Two-sided bounds on the π ionization energies of dibenzothiophene

Dibenzothiophene, C₁₂H₈S, has the SMILES c1ccc2c(c1)sc1ccccc12, whose order numbers its heavy atoms. It is held planar, with these (y, z) in Å and their images under y → −y: C1 (−3.49, 0.26), C2 (−2.99, −1.05), C3 (−1.61, −1.28), C4 (−0.73, −0.19), C5 (−1.24, 1.13), C6 (−2.62, 1.35), S7 (0, 2.32). Hydrogens lie on the outer bisectors, with C–H = 1.09 Å. Ĥ is the Coulomb Hamiltonian of 8 of its 14 valence π electrons (88 electrons in all are frozen) in 8 orbitals: π₄² π₅² π₆² π₇² of Hartree–Fock (RHF) in 6-31G, and the lowest 4 of the 6 virtual π combinations closest to the STO-3G space. Its rounded integrals define a finite-basis problem, not the continuum one. Energies are in eV, with totals counted from E(RHF) = −856.404 Eh. The Fock levels are π₄ −10.53 (16% each on C13 and C4), π₅ −9.57, π₆ −8.13 (17% each on C1 and C10), π₇ −7.95 (34% on S7), π₈ 4.58 (16% each on C1 and C10), π₉ 5.80 (14% each on C11 and C2), π₁₀ 6.28 (14% each on C5 and C8) and π₁₁ 7.54 (18% each on C1 and C10). Percentages are uncertified weights of orbitals on atoms and, below, of vectors in excitations i → a of the RHF determinant (only the largest are listed).

ψ is the lowest of 900 ¹A₁ states (in C₂v). Bound the vertical ionization energies I₁ ≤ I₂ ≤ …, counted within each symmetry, to ²B₁ and ²A₂ states of C₁₂H₈S⁺ in the same orbitals, with trial spaces of up to n + 1 holes and n particles (1h, 2h1p, …) and sharp floors under higher levels. Bounds are rounded outwards. Widths are taken from the printed bounds; other table entries, intermediate steps and diagnostics use unrounded values.

As exceptions, the intervals for I + ε and comparisons between bounds come from the printed numbers. In the tables, the Ritz value θ₁ is an upper bound, and so is rounded up.

A converged Temple bound fixes ψ's energy at −1.6778. Counted from there, Ritz values θ_j are upper bounds on I_j. Let W be the Gram matrix of their residuals, with W₁₁ = σ₁². Let β_m be level m + 1, rounded down after an untimed diagonalization and proved by a Cholesky factorization, so that I_(m+1) ≥ β_m. If θ_m < β_m, the eigenvalues of the m×m matrix θ_j δ_jk − W_jk/√((β_m − θ_j)(β_m − θ_k)) are lower bounds on I₁ to I_m (Lehmann; Temple for m = 1).

²B₁ has 1176 states, beginning with 92% π₇ hole, 90% π₄ hole, 55% π₆² → π₈ and 22% π₇² → π₁₀, and β₁ = 10.59, β₂ = 14.46 and β₃ = 15.17. The bare π₇ hole has θ = 7.951 + 1.678, and 11% of its variance is from 2h1p terms; its largest part is 12% π₄ π₆ π₇ → π₈ π₁₁. At 3h2p, θ₁ = 8.152, θ₂ = 10.686, W₁₁ = 2.803, W₂₂ = 2.846 and |W₁₂| = 0.1693. Temple gives I₁ ≥ 8.152 − 2.803/(10.59 − 8.152) ≈ 7.00. For m = 2 the diagonal is 8.152 − 2.803/6.308 = 7.71 and 10.686 − 2.846/3.774 = 9.93, and the coupling 0.1693/√(6.308×3.774) = 0.0347, so I₁ ≥ 7.70 and I₂ ≥ 9.93.
space | size | ms | θ₁ | σ₁ | I₁ ≥ (m = 1) | I₁ ≥ (m = 2) | I₁ ≥ (m = 3) | I₂ without β₁
1h | 2 | 2 | 9.63 | 5.56 | −22.51 | −0.63 | – | [3.26, 12.21]
2h1p | 34 | 2 | 9.33 | 5.08 | −11.10 | 2.57 | – | [4.33, 11.84]
3h2p | 206 | 3 | 8.16 | 1.67 | 7.00 | 7.70 | – | [9.93, 10.69]
4h3p | 588 | 16 | 8.13 | 1.34 | 7.38 | 7.83 | 7.86 | [10.24, 10.65]
5h4p | 970 | 72 | 8.0761 | 0.242 | 8.0527 | 8.0668 | 8.0677 | [10.585, 10.599]
6h5p | 1142 | 120 | 8.0755 | 0.166 | 8.0645 | 8.0711 | 8.0716 | [10.5918, 10.5982]
At 2h1p, m = 2 is 3.0 times as tight as Temple.

²A₂ has 1176 states, beginning with 92% π₆ hole, 91% π₅ hole, 58% π₆ π₇ → π₈ and 46% π₆ π₇ → π₁₀, and β₁ = 9.75, β₂ = 14.23 and β₃ = 15.56. The bare π₆ hole has θ = 8.128 + 1.678, and 12% of its variance is from 2h1p terms; its largest part is 11% π₅ π₆ π₇ → π₉ π₁₀. At 3h2p, Temple gives I₁ ≥ 8.433 − 1.549²/(9.75 − 8.433) ≈ 6.61.
space | size | ms | θ₁ | σ₁ | I₁ ≥ (m = 1) | I₁ ≥ (m = 2) | I₁ ≥ (m = 3) | I₂ without β₁
1h | 2 | 1 | 9.81 | 5.28 | – | 1.83 | – | [3.49, 11.25]
2h1p | 34 | 2 | 9.50 | 4.79 | −80.96 | 3.48 | −106 | [5.64, 10.98]
3h2p | 206 | 3 | 8.44 | 1.55 | 6.61 | 8.01 | −18.68 | [9.26, 9.83]
4h3p | 588 | 15 | 8.41 | 1.22 | 7.30 | 8.14 | 8.19 | [9.50, 9.81]
5h4p | 970 | 67 | 8.3657 | 0.219 | 8.3310 | 8.3574 | 8.3589 | [9.7479, 9.7558]
6h5p | 1142 | 120 | 8.3651 | 0.142 | 8.3505 | 8.3616 | 8.3622 | [9.7508, 9.7555]
At 2h1p, m = 2 is 15 times as tight as Temple. At 3h2p, m = 3 is 15 times looser than Temple.

The best bounds, including those from β, compare with Koopmans' theorem (ε is the Fock level, as rounded) as follows, for the distinct tabulated levels enclosed to within 2 eV:
state | largest part | I | width/I | Koopmans' −ε | I + ε
1 ²B₁ | 92% π₇ hole | [8.0716, 8.0755] | 0.048% | 7.95 | [0.1216, 0.1255]
1 ²A₂ | 92% π₆ hole | [8.3622, 8.3651] | 0.035% | 8.13 | [0.2322, 0.2351]
2 ²A₂ | 91% π₅ hole | [9.7508, 9.7555] | 0.048% | 9.57 | [0.1808, 0.1855]
2 ²B₁ | 90% π₄ hole | [10.5918, 10.5982] | 0.060% | 10.53 | [0.0618, 0.0682]